Rydberg blockade on a king's graph with vacancies (39 atoms), at detuning Δ = 0.5

39 atoms sit on a square grid of spacing 1 (dots are empty):
  1  2  3  4  5  .  6
  7  8  9 10 11 12  .
 13 14 15  . 16 17 18
 19 20 21 22 23  . 24
 25 26  .  .  .  . 27
 28 29 30 31  .  . 32
 33 34 35 36 37 38 39
A radius of 1.6 blockades 94 pairs. No such pair may be doubly excited. In units of half the Rabi frequency, H = −Σ σˣᵢ − Δk on the allowed configurations, where k counts excited atoms and Δ = 0.5. Bound the lowest energy E₀.

Bounds, including those on Hψ/ψ, ⟨k⟩ and the cliques' levels, are rounded outwards (lower ones down, upper ones up). Widths come from the printed bounds.

Keeping the blockade only inside the cliques {1,2,7,8}, {3,4,9,10}, {5,11,12}, {6}, {13}, {14,15,21}, {16,22,23}, {17,18,24}, {19,20,25,26}, {27}, {28,29,33,34}, {30,31,35,36}, {32,38,39}, {37} enlarges the space, which can only lower the energy. Each clique is then a superatom whose drive grows as √size, with lowest level −(0.5 + √(0.25 + 4×4))/2 > −2.266, −(0.5 + √(0.25 + 4×3))/2 = −2 and −(0.5 + √(0.25 + 4×1))/2 > −1.281, so E₀ ≥ −5×2.266 − 5×2 − 4×1.281 = −26.454. Keeping it inside the larger parts {1…19} and {20…39}, with 1734 and 4030 states, certified diagonalization gives E₀ ≥ −11.420 − 12.151 = −23.571.

Off-diagonal elements are ≤ 0, so E₀ ≥ min Hψ/ψ for any ψ > 0 (Barta). The N(k) configurations with k excitations leave at most F(k) atoms free to be excited. Take ψ = 0.67ᵏ. Then Hψ/ψ (last column) is lowest for an excited set that leaves the most free:
k | N | F | −k/0.67 − 0.5k − 0.67F ≥
0 | 1 | 39 | −26.13
1 | 39 | 37 | −26.79
2 | 647 | 34 | −26.77
3 | 6010 | 32 | −27.42
4 | 34,652 | 30 | −28.08
5 | 130,022 | 27 | −28.06
6 | 323,963 | 24 | −28.04
7 | 537,589 | 21 | −28.02
8 | 588,131 | 18 | −28.01
9 | 415,499 | 14 | −27.32
10 | 184,426 | 11 | −27.3
11 | 49,930 | 8 | −27.28
12 | 7851 | 6 | −27.94
13 | 644 | 2 | −27.25
14 | 21 | 0 | −27.9
So this ψ gives E₀ ≥ −28.08. From above, ψ = 0.65ᵏ weights the rows by N×0.4225ᵏ ≈ 1, 16.5, 115, 453, 1104, 1750, 1843, 1292, 597, 178, 33.4, 3.82, 0.254, 0.00880, 0.000121. The unrounded weights give ⟨k⟩ ≥ 5.635, so E₀ ≤ −(0.5 + 2/0.65)⟨k⟩ ≤ −20.15.

Now let ψ be any function of k. Barta gives E₀ ≥ −27.77 if every ratio r(k) = ψ(k+1)/ψ(k) has F(k)r(k) ≤ 27.77 − 0.5k − k/r(k−1). Rounding each down:
  r(0) = 27.77/39 → 0.712
  r(1) = (27.77 − 0.5 − 1/0.712)/37 → 0.699
  r(2) = (27.77 − 1 − 2/0.699)/34 → 0.7031
  r(3) = (27.77 − 1.5 − 3/0.7031)/32 → 0.6875
  r(4) = (27.77 − 2 − 4/0.6875)/30 → 0.665
  r(5) = (27.77 − 2.5 − 5/0.665)/27 → 0.6574
  r(6) = (27.77 − 3 − 6/0.6574)/24 → 0.6517
  r(7) = (27.77 − 3.5 − 7/0.6517)/21 → 0.6442
  r(8) = (27.77 − 4 − 8/0.6442)/18 → 0.6306
  r(9) = (27.77 − 4.5 − 9/0.6306)/14 → 0.6427
  r(10) = (27.77 − 5 − 10/0.6427)/11 → 0.6555
  r(11) = (27.77 − 5.5 − 11/0.6555)/8 → 0.6861
  r(12) = (27.77 − 6 − 12/0.6861)/6 → 0.7133
  r(13) = (27.77 − 6.5 − 13/0.7133)/2 → 1.5224
and finally 27.77 − 7 − 14/1.5224 ≈ 12 ≥ 0. This is a tridiagonal eigenproblem with squared off-diagonals (k+1)F(k) = 39, 74, 102, 128, 150, 162, 168, 168, 162, 140, 121, 96, 78, 28. Rayleigh's upper bound replaces F(k) by its mean (k+1)N(k+1)/N(k), giving 39, 66.4, 83.6, 92.3, 93.8, 89.7, 81.3, 70.0, 57.2, 44.4, 32.8, 22.6, 13.9, 6.39.

Barta's and Rayleigh's bounds, each optimized separately, with parameters counted after symmetry and widths relative to the 13.2 that driving provably gains below −7:
  ψ(k), from the two tridiagonal eigenvalues (14 parameters): [−27.77, −20.20], 57%
The larger parts do better from below, and narrow that to [−23.571, −20.20], 26%.

Elsewhere ψ(k) gives [−8.64, −7.66] at Δ = −4, [−24.12, −17.69] at Δ = 0, [−41.31, −31.89] at Δ = 2 and [−281.44, −280.31] at Δ = 20. For large Δ the ends approach −14Δ − 28/Δ and −14Δ − 6.39/Δ.